Certified bond orders and spin densities of the cation of pentamethylenepropane in the Hubbard model

The neutral parent is C₈H₁₀, with the SMILES [CH2]C(=C)C(=C)C([CH2])=C. Its eight carbons, numbered in that order, have one π orbital each, and the seven bonds are 1–2–3, 4–5, 6–7, 2–4, 4–6 and 6–8. The Hamiltonian is H = −t Σ hᵢⱼ + U Σ nᵢ↑nᵢ↓, where hᵢⱼ = Σσ (c†ᵢσ cⱼσ + h.c.) hops along a bond. Here t = 1 and U = 1.5, so energies are in units of t.

Consider the lowest state of this finite lattice model with seven π electrons and total spin S = Sᶻ = 1/2, or the equal mixture if there are several. We bound its expectation values of 12 local operators X, such as h₄₅, Sᶻ₁, n₁↑n₁↓ and S₄·S₅. A bond's order is ⟨hᵢⱼ⟩/2.

Bounds are rounded outwards (lower ones down, upper ones up, after a tiny safety margin that can shift even round values). Ratios and percentages come from the printed numbers.

The Hückel levels are ±2.136, ±1.414, ±0.662 and 0 (twice), so seven free electrons leave an open shell, with one in the two orbitals at 0. A Lanczos vector of spin 1/2 over 3920 determinants shows that the lowest doublet has ⟨H⟩ ≤ −6.5413, against −6.2443 for the best determinant found, a correlation energy of 0.2970. So that doublet's ⟨X⟩ lies between the least and greatest values over all moments that obey its ceiling on ⟨H⟩, make ⟨A†B⟩ a positive semidefinite matrix, and have ⟨A†Z⟩ = 0 for Z = Σnᵢ − 7 and the total Sᶻ − 1/2 and S⁺. They are also invariant under the eight permutations of the atoms that preserve H. A and B run over 1, cᵢσ, nᵢ, nᵢ↑nᵢ↓, cᵢ↑cᵢ↓ and the spins Sᵢ and the families below, together with adjoints, spin-rotated images and i ↔ j.

level | added | moments | ⟨H⟩ ≥ | room under the ceiling | room/correlation energy | seconds for all X
1 | nᵢ↓cᵢ↑ on the 8 atoms | 187 | −6.9057 | 0.3644 | 123% | 3.1
2 | Sᶻᵢcⱼ↑ + S⁻ᵢcⱼ↓ on the 7 bonds; Sᶻᵢcₖ↑ + S⁻ᵢcₖ↓ on the 9 pairs i, k two bonds apart | 612 | −6.6440 | 0.1027 | 35% | 33
3 | nᵢcⱼ↑ on the 7 bonds; c†c and cc on all 28 pairs (the D, Q and G conditions); c†ⱼ↓cᵢ↑cᵢ↓ on the 7 bonds | 1546 | −6.5748 | 0.0335 | 11% | 290
4 | stationarity conditions, ⟨[H, A†B]⟩ = 0, true of any eigenstate, for A and B of the form cᵢ↑ or nᵢ↓cᵢ↑ | 1546 | −6.5716 | 0.0303 | 10% | 280

Each end of each interval on ⟨X⟩ has its own verified certificate.

X | level 1 | level 2 | level 3 | level 4 | symmetry-averaged trial state
h₁₂ | [0.98, 1.38] | [1.10, 1.33] | [1.170, 1.300] | [1.222, 1.267] | 1.257
h₂₄ | [0.28, 1.15] | [0.49, 0.98] | [0.593, 0.869] | [0.690, 0.769] | 0.711
h₄₅ | [0.68, 1.91] | [1.20, 1.82] | [1.400, 1.736] | [1.511, 1.648] | 1.623
h₄₅ − h₂₄ | [−0.33, 1.56] | [0.28, 1.29] | [0.558, 1.124] | [0.747, 0.956] | 0.912
Sᶻ₁ | [−0.04, 0.24] | [0.057, 0.198] | [0.1112, 0.1613] | [0.1225, 0.1496] | 0.1421
Sᶻ₂ | [−0.19, 0.20] | [−0.13, 0.10] | [−0.0620, 0.0196] | [−0.0356, −0.0103] | −0.0266
Sᶻ₄ | [−0.22, 0.30] | [−0.10, 0.15] | [−0.048, 0.084] | [−0.007, 0.033] | 0.013
Sᶻ₅ | [−0.24, 0.43] | [−0.21, 0.23] | [−0.100, 0.073] | [−0.061, 0.031] | −0.029
n₁↑n₁↓ | [0.004, 0.133] | [0.032, 0.113] | [0.0501, 0.1003] | [0.0698, 0.0829] | 0.0796
n₄↑n₄↓ | [−0.01, 0.44] | [0.07, 0.32] | [0.1225, 0.2603] | [0.1745, 0.2012] | 0.1924
S₂·S₄ | [−0.57, 0.57] | [−0.155, 0.006] | [−0.115, −0.024] | [−0.097, −0.035] | −0.062
S₄·S₅ | [−0.66, 0.66] | [−0.49, −0.18] | [−0.436, −0.282] | [−0.383, −0.323] | −0.370

Level 2 proves that bond 4–5 has a higher order than 2–4. No level proves that the spin density on atom 5 is negative, as in the trial state. Subtracting level 4's intervals of h₄₅ and h₂₄ would give [0.742, 0.958], 1.03 times as wide as bounding the difference itself. Stationarity narrows the intervals by 32% for S₂·S₄ up to 81% for n₄↑n₄↓.

A worse trial state raises the ceiling. At level 3 the interval for h₂₄ then grows like this:

ceiling raised by | room | interval | width/√room
0 | 0.0335 | [0.593, 0.869] | 1.5
0.03 | 0.0635 | [0.537, 0.917] | 1.5
0.1 | 0.1335 | [0.444, 0.992] | 1.5
0.5 | 0.5335 | [0.132, 1.201] | 1.5

From the first row to the third, the width goes as the room to the power 0.50, near the ½ expected if the least energy at fixed ⟨X⟩ is quadratic in ⟨X⟩.